The 3pπ level of an electron and the charges 3 and −2 at R = 5 bohr

An electron in ℝ³ has H = −½Δ − 3/r_A + 2/r_B in atomic units, with A and B fixed 5 apart. In ξ = (r_A+r_B)/5 and η = (r_B−r_A)/5, 3pπ has axial angular momentum m = 1, one node in ξ and no node in η. We enclose the 3pπ eigenvalue E.

Bounds are rounded outwards (lower ones down, upper ones up). Gaps and percentages come from the printed numbers, unless stated otherwise.

At R = 0 the level is the 3p state of charge 1, at −1/18. At large R, 3pπ becomes A's n = 3 parabolic state with n₁ = 1, n₂ = 0, at −1/2.

With E = −(2/25)p², 2r_Ar_B(H−E) splits into
X = −∂(ξ²−1)∂ + 1/(ξ²−1) + p²(ξ²−1) − 5ξ on ξ > 1 and Y = −∂(1−η²)∂ + 1/(1−η²) + p²(1−η²) − 25η on |η| < 1.
Let α be X's second eigenvalue, and β Y's lowest. Both grow with p, and they cancel at the p of 3pπ. So any p and λ with α ≥ λ ≥ −β prove E ≥ −(2/25)p², and the reverse inequalities prove the reverse.

For a lower bound take p = 1.7 and λ = 10.15, and put ν = 5/2p = 25/17 and x = 3.4(ξ−1). Expand in Laguerre functions, f = √x e^(−x/2) Σ cₖLₖ⁽¹⁾(x), whose squared norms go as the binomials C(k+1,1). X is the diagonal 6.8(k+1) − ν(ν−1) − 5, plus D†D with D = x d/dx + x/2 − 8/17, minus 1.7/(x+6.8). D†D is a sum of squares that link neighbouring k. The last term is −1/4 plus more squares, since f²x/(x+6.8) is the minimum of (f−d)² + xd²/6.8 over a second series d with coefficients dₖ. Dropping the squares that reach k ≥ 3 can only lower X − 10.15. It leaves a diagonal tail ≥ 11.1 and this form, exact in the proof and rounded here:
−9.292c₀² − 4.984c₁² + 12.92c₂² + (−0.02941c₀ + 2c₁)² + 2(−1.029c₁ + 3c₂)² + 0.25(c₀ − d₀)² + 0.5(c₁ − d₁)² + 0.75(c₂ − d₂)² + 0.07353(d₀ − d₁)² + 0.2206(d₁ − d₂)².
Gaussian elimination, here and below on the exact form, gives the pivots 0.324 (d₀), −9.23 (c₀), 0.778 (d₁), 1.31 (c₁), 0.893 (d₂), 0.412 (c₂). Each negative one counts an eigenvalue under λ, and with one negative pivot, α ≥ 10.15.

On series Σ (2l+1)uₗPₗ⁽¹⁾(η) of associated Legendre functions, Y + 10.15 has the form Σ C(l+1,2)[(2l+1)(l²+l−14.85)uₗ² + 25(l+2)(uₗ−uₗ₊₁)² + 2.89(l+2)(l+3)(uₗ−uₗ₊₂)²/(2l+3)]. Dropping the squares that reach l ≥ 7 leaves a tail ≥ 41.15 and this symmetric 6×6 band matrix:
l | diagonal | to l+1 | to l+2 | pivot
1 | 43.39 | −75 | −6.936 | 43.4
2 | 267.0 | −300 | −24.77 | 137
3 | 995.0 | −750 | −57.8 | 285
4 | 2849 | −1500 | −110.3 | 566
5 | 6683 | −2625 | – | 1784
6 | 10147 | – | – | 5249
With no negative pivot, β ≥ −10.15 and E ≥ −(2/25)(1.7)² ≥ −0.2312.

For an upper bound keep every square, but set the coefficients with k ≥ 3 or l ≥ 7 to zero, which can only raise α and β. At p = 1.67, λ = 10.1 and ν = 250/167, X − 10.1 gives
−9.414c₀² − 5.468c₁² + 11.84c₂² + (−0.002994c₀ + 2c₁)² + 2(−1.003c₁ + 3c₂)² + 3(−2.003c₂)² + 0.25(c₀ − d₀)² + 0.5(c₁ − d₁)² + 0.75(c₂ − d₂)² + 0.07485(d₀ − d₁)² + 0.2246(d₁ − d₂)² + 0.4491d₂²,
with pivots 0.325 (d₀), −9.36 (c₀), 0.783 (d₁), 0.725 (c₁), 1.33 (d₂), −10.2 (c₂), so α < 10.1. Y + 10.1 gives Σ C(l+1,2)[(2l+1)(l²+l−14.9)uₗ² + 25(l+2)(uₗ−uₗ₊₁)² + 2.7889(l+2)(l+3)(uₗ−uₗ₊₂)²/(2l+3)], which is about −7010 at (u₁, u₂, u₃, u₄, u₅, u₆) = (200, 111, 47, 16, 4, 1). So β < −10.1 and E < −0.2231.

Keeping N Laguerre and L Legendre terms, and tuning p, gives these bounds on E. The spreads are the distances between the two bounds on α, and on β, at the true p.
N | L | α spread | β spread | lower | upper | gap/(−E) | time
0 | 0 | – | – | −0.984 | none | – | 5 ms
3 | 2 | 0.2 | 14 | −0.578 | −0.142 | 192% | 8 ms
3 | 4 | 0.2 | 2 | −0.274 | −0.220 | 24% | 7 ms
3 | 6 | 0.2 | 0.02 | −0.2299 | −0.2253 | 2.0% | 8 ms
4 | 6 | 0.03 | 0.02 | −0.2276 | −0.2265 | 0.49% | 7 ms
5 | 8 | 0.004 | 5×10⁻⁵ | −0.226791 | −0.226701 | 0.040% | 8 ms
6 | 8 | 0.0007 | 5×10⁻⁵ | −0.226742 | −0.226725 | 0.0075% | 9 ms
8 | 8 | 2×10⁻⁵ | 5×10⁻⁵ | −0.2267323 | −0.2267307 | 0.00071% | 8 ms
10 | 10 | 1×10⁻⁶ | 3×10⁻⁸ | −0.226730973 | −0.226730946 | 1.2×10⁻⁵% | 10 ms
The first row, with no squares, solves 8p + 2.5/p − 6.25/p² = 28.25. With long cuts but one whole group of squares omitted, the bound is −0.498 without 25(1−η) (120% too low), −0.294 without D†D (30% too low), −0.260 without p²(1−η²) (15% too low) and −0.2283 without the differences of the dₖ (0.69% too low).

Uncertified, the eigenfunctions of X and Y for 3pπ have ⟨ξ⟩ = 1.916, ⟨ξ²⟩ = 4.229, ⟨η⟩ = 0.736 and ⟨η²⟩ = 0.573. So ⟨1/r_A⟩ = (2/5)(1.916 + 0.736)/(4.229 − 0.573) = 0.290, ⟨1/r_B⟩ = (2/5)(1.916 − 0.736)/(4.229 − 0.573) = 0.129. Their unrounded values give ⟨−½Δ⟩ = 0.385 and, by the virial theorem, dE/dR = −0.032.

Going through the united atom's n = 3 shell, cuts that reach a gap of 0.01% before rounding give:
level | ξ, η nodes | p | N | L | E
3sσ | 2, 0 | 1.8 | 8 | 8 | [−0.26119, −0.26116]
3pσ | 1, 1 | 1.5 | 5 | 9 | [−0.18143, −0.18141]
3pπ | 1, 0 | 1.7 | 6 | 8 | [−0.22675, −0.22672]
3dσ | 0, 2 | 0.84 | 3 | 10 | [−0.055875, −0.055873]
3dπ | 0, 1 | 1.2 | 3 | 9 | [−0.11949, −0.11948]
3dδ | 0, 0 | 1.5 | 4 | 7 | [−0.17854, −0.17852]
This proves 3sσ < 3pπ < 3pσ < 3dδ < 3dπ < 3dσ.